Forces and potentials from energy bounds for ¹A₁, ³B₂ and ¹B₂ in BeH₂⁴⁺ (isosceles triangle with apex angle 150°, R = 1.25 bohr)

Two electrons move in the continuum around fixed nuclei: H(1) and H(2) are each a distance R from Be, at an angle of 150°, where R = 1.25. In atomic units Ĥ = h₁ + h₂ + 1/r₁₂, with h = −∇²/2 − 1/r_H(1) − 4/r_Be − 1/r_H(2). Energies omit the nuclear repulsion, 2·4/1.25 + 1/2.415 ≈ 6.814. The point group is C2v, with H(1) at (0, 1.21, −0.22), Be at (0, 0, 0.11) and H(2) at (0, −1.21, −0.22). In each of the sectors ¹A₁ (totally symmetric), ³B₂ (transforming like y) and ¹B₂, the levels are E₀ ≤ E₁ ≤ …, with each multiplet counted once. What does an enclosure of E₀ prove about the exact state?

Bounds are rounded outwards (lower ones and ρ down, upper ones up), and the factor 2λ + 2c − s is rounded up. Relative widths come from the printed numbers.

Certified lower bounds on the levels of h include −9.604 (1a₁), −3.882 (1b₂), −3.613 (2a₁), −3.237 (3a₁), −1.987 (2b₂) and −1.815 (3b₂). Their sums bound the levels of Ĥ, as the repulsion is positive. Bazley's projection, 1/r₁₂ ≥ (Q r₁₂ Q)⁻¹ with Q spanned by the pairs of 29 orbitals, restores part of it:

sector | some low configurations without repulsion | Bazley's E₀ ≥ | Bazley's E₁ ≥
¹A₁ | (1a₁)² −19.208, 1a₁ 2a₁ −13.217, 1a₁ 3a₁ −12.841 | −17.020 | −12.264
³B₂ | 1a₁ 1b₂ −13.486, 1a₁ 2b₂ −11.591, 1a₁ 3b₂ −11.419 | −12.586 | −11.084
¹B₂ | 1a₁ 1b₂ −13.486, 1a₁ 2b₂ −11.591, 1a₁ 3b₂ −11.419 | −12.500 | −11.084

A normalized ψ of K correlated Gaussians has λ = ⟨Ĥ⟩ and r = (Ĥ − λ)ψ. Even with half its kinetic energy, h is certified to stay above −18.6. So with T the electrons' kinetic energy and any s > 0, Ĥ + c ≥ (T + s)/2 for c = 37.2 + s/2. Given ρ ≤ E₁ and μ ≥ ⟨r|(Ĥ + c)⁻¹|r⟩, the weighted Temple inequality bounds λ − E₀ by ε = μ(ρ + c)/(ρ − λ). Where Bazley's bound on E₀ is closer, ε is the distance to that. The part χ of ψ orthogonal to the exact state lies above ρ and has ⟨χ|Ĥ − E₀|χ⟩ ≤ ε, so ‖χ‖² ≤ b = ε/(ρ − λ) and ⟨χ|T|χ⟩ ≤ τ = 2ε + (2λ + 2c − s)b. By hydrogen's inequality ⟨χ|1/r|χ⟩ ≤ ‖χ‖‖∇χ‖, its 1/r₁₂ is at most √(bτ), and its Σ1/r over both electrons twice that. For an operator A ≥ 0, √⟨A⟩ obeys the triangle inequality, so the exact mean lies between the two values (√⟨ψ|A|ψ⟩ ± √⟨χ|A|χ⟩)², once the larger is divided by 1 − b. Each step is rounded outwards, with μ covering the rounding of λ, and each ± has one more unit in its last digit for the rounding of the root before it.

¹A₁ has ρ = −12.264, s = 10 and c = 42.2. Some smaller bases give:

K | λ | μ | ε | b | τ | √(T in ψ) ± √τ | exact T
16 | −16.8611 | 0.00355 | 0.0232 | 0.00505 | 0.252 | 3.693 ± 0.503 | [10.1, 17.7]
32 | −16.86243 | 0.000287 | 0.00187 | 0.000407 | 0.0203 | 3.693 ± 0.144 | [12.5, 14.8]
64 | −16.862541 | 1.76×10⁻⁵ | 0.000115 | 2.51×10⁻⁵ | 0.00126 | 3.6935 ± 0.0356 | [13.38, 13.91]

At K = 128 (12 s), λ = −16.8625470 and μ = 2.18×10⁻⁶. Rounding up, ε = 0.0000142, b = 0.0000142/4.5985470 = 3.09×10⁻⁶, τ = 2·0.0000142 + 40.68·3.09×10⁻⁶ = 0.000155 and √(bτ) = 2.19×10⁻⁵.

A | mean in ψ | its root ± √(bound in χ) | exact mean | relative width
T | 13.64176 | 3.6935 ± 0.0126 | [13.54, 13.74] | 1.5%
1/r₁₂ | 2.188193 | 1.47925 ± 0.00469 | [2.174, 2.203] | 1.3%
Σ1/r_H(1) | 1.608892 | 1.26842 ± 0.00663 | [1.592, 1.626] | 2.1%
Σ1/r_Be | 7.368679 | 2.71453 ± 0.00663 | [7.332, 7.405] | 0.99%

³B₂ has ρ = −11.084, s = 10 and c = 42.2. Some smaller bases give:

K | λ | μ | ε | b | τ | √(T in ψ) ± √τ | exact T
16 | −12.572 | 0.00723 | 0.014 | 0.00941 | 0.492 | 3.134 ± 0.703 | [5.9, 14.9]
32 | −12.5758 | 0.000934 | 0.0102 | 0.00684 | 0.358 | 3.134 ± 0.600 | [6.4, 14.1]
64 | −12.57626 | 8.57×10⁻⁵ | 0.00179 | 0.00120 | 0.0627 | 3.134 ± 0.252 | [8.3, 11.5]

At K = 128 (12 s), λ = −12.576292 and μ = 8.63×10⁻⁶. Rounding up, ε = 0.000180, b = 0.000180/1.492292 = 0.000121, τ = 2·0.000180 + 49.25·0.000121 = 0.00632 and √(bτ) = 0.000875.

A | mean in ψ | its root ± √(bound in χ) | exact mean | relative width
T | 9.82454 | 3.1344 ± 0.0796 | [9.33, 10.34] | 10%
1/r₁₂ | 0.86404 | 0.9295 ± 0.0297 | [0.80, 0.93] | 15%
Σ1/r_H(1) | 1.82162 | 1.3497 ± 0.0420 | [1.71, 1.94] | 13%
Σ1/r_Be | 4.90541 | 2.2148 ± 0.0420 | [4.72, 5.10] | 7.7%

¹B₂ has ρ = −11.084, s = 10 and c = 42.2. Some smaller bases give:

K | λ | μ | ε | b | τ | √(T in ψ) ± √τ | exact T
32 | −12.4768 | 0.00114 | 0.0232 | 0.0167 | 0.873 | 3.143 ± 0.936 | [4, 17]
64 | −12.47728 | 9.98×10⁻⁵ | 0.00223 | 0.00161 | 0.0841 | 3.143 ± 0.291 | [8.1, 11.9]
128 | −12.477321 | 1.11×10⁻⁵ | 0.000248 | 0.000178 | 0.00930 | 3.1429 ± 0.0966 | [9.2, 10.5]

At K = 256 (44 s), λ = −12.4773245 and μ = 2.68×10⁻⁶. Rounding up, ε = 0.0000599, b = 0.0000599/1.3933245 = 4.30×10⁻⁵, τ = 2·0.0000599 + 49.45·4.30×10⁻⁵ = 0.00225 and √(bτ) = 0.000312.

A | mean in ψ | its root ± √(bound in χ) | exact mean | relative width
T | 9.87759 | 3.1429 ± 0.0476 | [9.58, 10.18] | 6.1%
1/r₁₂ | 0.91851 | 0.9584 ± 0.0178 | [0.884, 0.954] | 7.6%
Σ1/r_H(1) | 1.81648 | 1.3478 ± 0.0251 | [1.74, 1.89] | 8.3%
Σ1/r_Be | 4.91012 | 2.2159 ± 0.0251 | [4.79, 5.03] | 4.9%

The total energy E is E₀ ∈ [λ − ε, λ] plus the centres' own [6.8141, 6.8142]. The virial theorem gives the force on a uniform stretch, −R dE/dR = E + ⟨T⟩:

state | E | E + ⟨T⟩ | dE/dR | the frame tends to
¹A₁ | [−10.0485, −10.0483] | [3.4915, 3.6917] | [−2.96, −2.79] | expand
³B₂ | [−5.7624, −5.7620] | [3.5676, 4.5780] | [−3.67, −2.85] | expand
¹B₂ | [−5.6633, −5.6631] | [3.9167, 4.5169] | [−3.62, −3.13] | expand

The exact means are ordered (with overlapping ones in braces) as follows.
T: {³B₂, ¹B₂} < ¹A₁
1/r₁₂: {³B₂, ¹B₂} < ¹A₁
Σ1/r_H(1): ¹A₁ < {³B₂, ¹B₂}
Σ1/r_Be: {³B₂, ¹B₂} < ¹A₁